Three polarized electrons on a sphere around a monopole

Three polarized electrons move on a continuous sphere of radius R = 1 bohr, pierced evenly by ten flux quanta (all Landau levels, no Zeeman term). In units of R and ħ²/mR², and with kinetic momenta π, H = Σ½πᵢ² + ΣV over three pairs, with V = 1/r along the chord r. E is the lowest level with L = 8.

Bounds are rounded outwards (lower ones down, upper ones up). Gaps come from the printed numbers.

Shells l = 5, 6, 7, 8, … have energies 2.5, 8.5, 15.5, 23.5, … This symmetry first occurs in the configuration (5)³, and has 1, 4, 5, 5, 1, 11, 5, … multiplets at kinetic energies 7.5, 13.5, 19.5, 20.5, 25.5, 26.5, 28.5, … So r ≤ 2 gives E ≥ 7.5 + 3 × 0.5 = 9.

In Legendre polynomials 1/r = ΣPₖ and r = 4/3 − (4/5)P₁ − (4/21)P₂ − (4/45)P₃ − (4/77)P₄ − … By exchange symmetry and angular momentum J, that state and the first of some other symmetries have these numbers of pairs.
pair | J | ⟨1/r⟩ = ⟨P₀⟩ + ⟨P₁⟩ + … | ⟨r⟩ | L = 8 | L = 7 | L = 5 | L = 3
(5)², antisymmetric | 1 | 1 − 29/36 + 27/52 − 24/91 + 4/39 + … = 1265/2394 | 2750/1449 | 0 | 0 | 26/55 | 0
(5)², antisymmetric | 3 | 1 − 2/3 + 44/169 − 129/8281 − 23/507 + … ≈ 0.55334 | 1.8201 | 133/143 | 85/143 | 672/715 | 4/11
(5)², antisymmetric | 5 | 1 − 5/12 − 55/676 + 180/1183 − 20/507 + … ≈ 0.60877 | 1.6710 | 2/13 | 14/13 | 15/26 | 25/13
(5)², antisymmetric | 7 | 1 − 1/18 − 99/338 + 24/1183 + 32/507 + … ≈ 0.72946 | 1.4286 | 1875/2431 | 931/2431 | 2/143 | 102/143
(5)², antisymmetric | 9 | 1 + 5/12 − 45/676 − 180/1183 − 12/169 + … ≈ 1.1080 | 1.0305 | 253/221 | 209/221 | 285/286 | 0
For L = 8, first order is 7.5 + 1 × (0.5146 + 0.0937 + 0.5626 + 1.2684), so E ≤ 9.940. Bazley's V ≥ Π(ΠV⁻¹Π)⁻¹Π, with Π projecting on this configuration, puts 1/⟨r⟩ for ⟨1/r⟩, giving 7.5 + 1 × (0.5110 + 0.0921 + 0.5399 + 1.1109) ≈ 9.754. The untouched levels start at 13.5, so E ≥ 9.753.

Projecting V + c on all products under a kinetic cut leaves the others above cut − 3c. For example 1/(V + 17.8) ≈ 0.0533 − 0.00245P₁ − 0.00218P₂ − 0.00197P₃ − … Against Rayleigh–Ritz there, relative to the Coulomb shift 2.41:
cut | multiplets | c | lower | upper | gap | time
19.5 | 5 | 3.1 | 9.894 | 9.921 | 1.1% | 30 ms
26.5 | 16 | 5.5 | 9.9051 | 9.9151 | 0.41% | 50 ms
34.5 | 44 | 8.1 | 9.9091 | 9.9134 | 0.18% | 0.16 s
47.5 | 96 | 12.5 | 9.9107 | 9.9129 | 0.091% | 0.64 s
63.5 | 211 | 17.8 | 9.9115 | 9.9127 | 0.050% | 4.4 s
At the last cut c = 0 would give 9.9069. Altogether 9.9115 ≤ E ≤ 9.9127. In the trial state's main configurations, the projected (and trial) state has weight 0.997 (0.996) in (5)³ and 0.003 (0.003) in (5)²(6), and its pairs average P₁ ≈ −0.101 (−0.101), P₂ ≈ −0.026 (−0.026) and P₃ ≈ −0.061 (−0.061).

The same method encloses those other symmetries' lowest levels.
symmetry | first in | first order | lowest level | against E
L = 7 | (5)³ | 7.5 + 1 × (0.3289 + 0.6556 + 0.2794 + 1.0478) ≈ 9.812 | [9.7854, 9.7871] | 0.1244 to 0.1273 below
L = 5 | (5)³ | 7.5 + 1 × (0.2498 + 0.5201 + 0.3512 + 0.0102 + 1.1041) ≈ 9.735 | [9.7101, 9.7119] | 0.1996 to 0.2026 below
L = 3 | (5)³ | 7.5 + 1 × (0.2012 + 1.1707 + 0.5203) ≈ 9.392 | [9.39003, 9.39007] | 0.52143 to 0.52267 below